Binary alloy on the spinel cation lattice, with V₁, V₂, V₃, W and ε_B

The infinite spinel cation lattice has sites (1,1,−3), (3,−1,−1) of type A and (0,0,0), (2,2,0), (2,0,2), (0,2,2) of type B, repeated with periods (4,4,0), (4,0,4) and (0,4,4), with metric R² = x² + y² + z². Each site has an occupation n = 0 or 1, and H = Σ V nᵢnⱼ + Σ W nᵢnⱼnₖ, counting each pair once, with couplings labelled by symmetry class. A solute atom also costs ε_B on type B. A solute atom has n = 1, and a host atom n = 0. W acts on every image of the equilateral triangle (0,0,0), (2,2,0), (2,0,2) (4/3 per site).

class | R² | example | pairs per site
1 | 8 | (0,0,0) to (2,2,0), B–B | 2
2 | 11 | (−3,1,1) to (0,0,0), A–B | 4
3 | 12 | (−1,3,−1) to (−3,1,1), A–A | 2/3

Bound the least energy per site E₀ at each concentration θ from 0 to 1, for (V₁, V₂, V₃, W, ε_B) = (−5, 2, −2, 2, 3), (−20, 14, 9, −2, 14), (4, 3, 1, −2, 2), (8, 6, −6, −3, 8) and (5, 1, 2, 2, 5).

With spatial averages θ = ⟨n⟩, P = ⟨nᵢnⱼ⟩ and T = ⟨nᵢnⱼnₖ⟩, the energy per site is E = 2V₁P₁ + 4V₂P₂ + (2/3)V₃P₃ + (4/3)WT + (2/3)ε_B θ_B. An inequality that holds in every state of a small cluster can be averaged over all the cluster's symmetry images. That makes it a linear constraint on these moments in any configuration, periodic or not. Below, a, b, c, … are the values on a cluster's sites, in order, and brackets give the classes of their pairs. Coexisting domains of two structures attain the chord between their points (θ, E). Kanamori's method proves a chord to be E₀ by writing E minus the chord as a sum of nonnegative terms. Overall θ = (θ_A + 2θ_B)/3.

For (−5, 2, −2, 2, 3), E = 2θ_B − 10P₁ + 8P₂ − (4/3)P₃ + (8/3)T. A search of periodic cells suggests these structures, with moments (θ_A, θ_B, P₁, P₂, P₃, T):
I: the pure host; (0, 0, 0, 0, 0, 0); θ = 0, E = 0
II: host atoms on type A and solute atoms on type B; (0, 1, 1, 0, 0, 1); θ = 2/3, E = −16/3
III: the pure solute; (1, 1, 1, 1, 1, 1); θ = 1, E = 4/3

On the pair a (−1,3,−1), b (−3,1,1) [types AA; in class 3], L₁ = ⟨a(1−b)⟩ = θ_A − P₃ ≥ 0.
On the equilateral triangle a (0,0,0), b (2,2,0), c (2,0,2) [types BBB; all pairs in class 1; abc in T], ⟨ab(1−c) + ac(1−b) + bc(1−a)⟩ = 3P₁ − 3T, so L₂ = P₁ − T ≥ 0.
On the sites of L₂, ⟨a(1−b)(1−c) + b(1−a)(1−c) + c(1−a)(1−b)⟩ = 3θ_B − 6P₁ + 3T, so L₃ = θ_B − 2P₁ + T ≥ 0.
Chord I–II is exact, as E + 8θ = (4/3)L₁ + (14/3)L₂ + (22/3)L₃ + (4/3)θ_A + 8P₂ ≥ 0.
On (0,0,0), (−3,1,1) [types BA; in class 2], L₄ = ⟨(1−a)(1−b)⟩ = 1 − θ_A − θ_B + P₂ ≥ 0.
Chord II–III is exact, as E − (20θ − 56/3) = (4/3)L₁ + (8/3)L₃ + 8L₄ + 6(1 − θ_B) + (14/3)(1 − P₁) ≥ 0.

A linear program at fixed θ also bounds E₀, starting from the range that the one-site moments leave each term alone (Fréchet's inequalities). At the θ of II these already give E₀ ≥ −16/3, which it attains. The L add nothing there.

For (−20, 14, 9, −2, 14), E = (28/3)θ_B − 40P₁ + 56P₂ + 6P₃ − (8/3)T. The candidates are:
I: θ = 0, E = 0
II: θ = 2/3, E = −100/3
IV: host atoms only where x ≡ 1 mod 4 (6-site cell, space group F-43m); (1/2, 1, 1, 1/2, 0, 1); θ = 5/6, E = −16/3
III: θ = 1, E = 86/3

Chord I–II is exact, as E + 50θ = (136/3)L₂ + (128/3)L₃ + (50/3)θ_A + 56P₂ + 6P₃ ≥ 0.
Chord II–IV is exact, as E − (168θ − 436/3) = 56L₄ + (140/3)(1 − θ_B) + 40(1 − P₁) + 6P₃ + (8/3)(1 − T) ≥ 0.
On the sites of L₁, L₅ = ⟨(1−a)(1−b)⟩ = 1 − 2θ_A + P₃ ≥ 0.
Chord IV–III is exact, as E − (204θ − 526/3) = 56L₄ + 6L₅ + (212/3)(1 − θ_B) + 40(1 − P₁) + (8/3)(1 − T) ≥ 0.
The formation energies E − (86/3)θ are −472/9 (II) and −263/9 (IV).

For (4, 3, 1, −2, 2), E = (4/3)θ_B + 8P₁ + 12P₂ + (2/3)P₃ − (8/3)T. The candidates are:
I: θ = 0, E = 0
V: solute atoms only where x ≡ 3 mod 4 (6-site cell, space group F-43m); (1/2, 0, 0, 0, 0, 0); θ = 1/6, E = 0
VI: solute atoms on type A and host atoms on type B; (1, 0, 0, 0, 1, 0); θ = 1/3, E = 2/3
II: θ = 2/3, E = 20/3
IV: θ = 5/6, E = 38/3
III: θ = 1, E = 58/3

Chord I–V is exact, as E = (8/3)L₂ + (4/3)θ_B + (16/3)P₁ + 12P₂ + (2/3)P₃ ≥ 0.
On the tetrahedron a (3,−1,−1), b (0,0,0), c (1,−3,1), d (2,0,2) [types ABAB; bd in class 1; ab, ad, bc, cd in 2; ac in 3], the integer N = a+b+c+d has ⟨N⟩ = 2θ_A + 2θ_B and ⟨N²⟩ = 2θ_A + 2θ_B + 2P₁ + 8P₂ + 2P₃, so (N−1)(N−2) ≥ 0 gives L₆ = 1 − 2θ_A − 2θ_B + P₁ + 4P₂ + P₃ ≥ 0.
Chord V–VI is exact, as E − (4θ − 2/3) = (8/3)L₂ + (2/3)L₆ + (14/3)P₁ + (28/3)P₂ ≥ 0.
On (0,0,0), (−3,1,1), (0,2,2) [types BAB; ac in 1; ab, bc in 2], (a+b+c−1)(a+b+c−2) ≥ 0 gives L₇ = 1 − θ_A − 2θ_B + P₁ + 2P₂ ≥ 0.
Chord VI–II is exact, as E − (18θ − 16/3) = (8/3)L₂ + (2/3)L₆ + (14/3)L₇ ≥ 0.
On (0,0,0), (2,2,0) [types BB; in class 1], L₈ = ⟨(1−a)(1−b)⟩ = 1 − 2θ_B + P₁ ≥ 0.
Chord II–IV is exact, as E − (36θ − 52/3) = (8/3)L₂ + 12L₄ + (16/3)L₈ + (2/3)P₃ ≥ 0.
Chord IV–III is exact, as E − (40θ − 62/3) = (8/3)L₂ + 12L₄ + (2/3)L₅ + (16/3)L₈ + (8/3)(1 − θ_B) ≥ 0.
The formation energies E − (58/3)θ are −29/9 (V), −52/9 (VI), −56/9 (II) and −31/9 (IV). At θ = 2/3 the linear program's bound, with Fréchet's inequalities always kept, drops from 20/3 to 6 without L₂. No other single L matters there.

For (8, 6, −6, −3, 8), E = (16/3)θ_B + 16P₁ + 24P₂ − 4P₃ − 4T. The candidates are:
I: θ = 0, E = 0
VI: θ = 1/3, E = −4
VII: solute atoms only where x − y − z ≡ 3, 4, 5 mod 8 (6-site cell, space group R-3m); (1, 1/4, 0, 1/4, 1, 0); θ = 1/2, E = 10/3
VIII: host atoms only where z ≡ 0 mod 4 (6-site cell, space group Imma); (1, 1/2, 1/6, 1/2, 1, 0); θ = 2/3, E = 40/3
IX: host atoms only where x − y − z ≡ 4 mod 8 (6-site cell, space group R-3m); (1, 3/4, 1/2, 3/4, 1, 1/4); θ = 5/6, E = 25
III: θ = 1, E = 112/3

Chord I–VI is exact, as E + 12θ = 4L₁ + 4L₂ + (40/3)θ_B + 12P₁ + 24P₂ ≥ 0.
Chord VI–VII is exact, as E − (44θ − 56/3) = 4L₁ + 4L₂ + (40/3)L₄ + (16/3)L₇ + (20/3)P₁ ≥ 0.
On the regular tetrahedron a (0,0,0), b (2,2,0), c (2,0,2), d (0,2,2) [types BBBB], add these lines, whose means follow the arrows:
  −4(a + b + c + d) → −16θ_B
  4(ab + ac + ad + bc + bd + cd) → 24P₁
  −3(abc + abd + acd + bcd) → −12T
Over 2⁴ states the least sum is −4, so L₉ = 1 − 4θ_B + 6P₁ − 3T ≥ 0.
Chord VII–VIII is exact, as E − (60θ − 80/3) = 4L₁ + 24L₄ + (8/3)L₉ + 4T ≥ 0.
On the sites of L₂, L₁₀ = ⟨(1−a)(1−b)(1−c)⟩ = 1 − 3θ_B + 3P₁ − T ≥ 0.
On the regular tetrahedron a (0,0,0), b (2,2,0), c (2,0,2), d (0,2,2) [types BBBB; all pairs in class 1], N = a+b+c+d has ⟨N⟩ = 4θ_B and ⟨N²⟩ = 4θ_B + 12P₁, so (N−2)(N−3) ≥ 0 gives L₁₁ = 3 − 8θ_B + 6P₁ ≥ 0.
Chord VIII–IX is exact, as E − (70θ − 100/3) = (2/3)L₁ + 24L₄ + 4L₁₀ + (2/3)L₁₁ + (10/3)(1 − P₃) ≥ 0.
Chord IX–III is exact, as E − (74θ − 110/3) = 24L₄ + 4L₈ + 4L₁₀ + (2/3)(1 − θ_A) + 4(1 − P₃) ≥ 0.
The formation energies E − (112/3)θ are −148/9 (VI), −46/3 (VII), −104/9 (VIII) and −55/9 (IX).

For (5, 1, 2, 2, 5), E = (10/3)θ_B + 10P₁ + 4P₂ + (4/3)P₃ + (8/3)T. The candidates are:
I: θ = 0, E = 0
V: θ = 1/6, E = 0
X: solute atoms only at (0,2,−6), (1,1,−3), (−2,0,−2), (2,4,−2), (3,−1,−1), (2,−6,0), (−6,2,0), (0,8,0), (1,−3,1), (−3,1,1), (5,1,1), (1,5,1), (0,2,2), (1,1,5), (5,5,5), with periods (8,−4,4), (4,8,−4), (−4,4,8) (42-site cell, space group R3); (4/7, 1/4, 0, 1/8, 1/7, 0); θ = 5/14, E = 32/21
XI: solute atoms only where 5x − 3y + z ≡ 1, 4, 7, 9, 17 mod 24 (18-site cell, space group Cm); (2/3, 1/4, 0, 5/36, 1/3, 0); θ = 7/18, E = 11/6
VII: θ = 1/2, E = 19/6
VIII: θ = 2/3, E = 20/3
IX: θ = 5/6, E = 25/2
III: θ = 1, E = 64/3

Chord I–V is exact, as E = (10/3)θ_B + 10P₁ + 4P₂ + (4/3)P₃ + (8/3)T ≥ 0.
Chord V–X is exact, as E − (8θ − 4/3) = (1/3)L₅ + L₆ + 9P₁ + (8/3)T ≥ 0.
On the tetrahedron a (3,−1,−1), b (0,0,0), c (2,2,0), d (2,0,2) [types ABBB; bc, bd, cd in 1; ab, ac, ad in 2], N = a+b+c+d has ⟨N⟩ = θ_A + 3θ_B and ⟨N²⟩ = θ_A + 3θ_B + 6P₁ + 6P₂, so (N−1)(N−2) ≥ 0 gives L₁₂ = 1 − θ_A − 3θ_B + 3P₁ + 3P₂ ≥ 0.
Chord X–XI is not proved: E − ((39/4)θ − 191/96) = (37/48)L₅ + (9/16)L₆ + (7/96)L₉ + (7/12)L₁₂ + (29/4)P₁ + (277/96)T ≥ 0 falls 1/32 short, at moments (5/8, 1/4, 0, 1/8, 1/4, 0) for which no structure was found.
Chord XI–VII is exact, as E − (12θ − 17/6) = (4/3)L₅ + (1/6)L₉ + (4/3)L₁₂ + 5P₁ + (19/6)T ≥ 0.
Chord VII–VIII is exact, as E − (21θ − 22/3) = 4L₄ + (4/3)L₅ + (5/3)L₉ + (1/3)(1 − θ_A) + (23/3)T ≥ 0.
On the sites of L₉, add:
  a + b + c + d → 4θ_B
  −2(ab + ac + ad + bc + bd + cd) → −12P₁
  3(abc + abd + acd + bcd) → 12T
Over 2⁴ states the least sum is 0, so L₁₃ = θ_B − 3P₁ + 3T ≥ 0.
Chord VIII–IX is exact, as E − (35θ − 50/3) = 4L₄ + (4/3)L₅ + (19/9)L₁₁ + (8/9)L₁₃ + 5(1 − θ_A) ≥ 0.
Chord IX–III is exact, as E − (53θ − 95/3) = (8/3)L₃ + 4L₄ + (4/3)L₅ + (46/3)L₈ + 11(1 − θ_A) ≥ 0.
The formation energies E − (64/3)θ are −32/9 (V), −128/21 (X), −349/54 (XI), −15/2 (VII), −68/9 (VIII) and −95/18 (IX).

The searches whose results were kept took 1 s.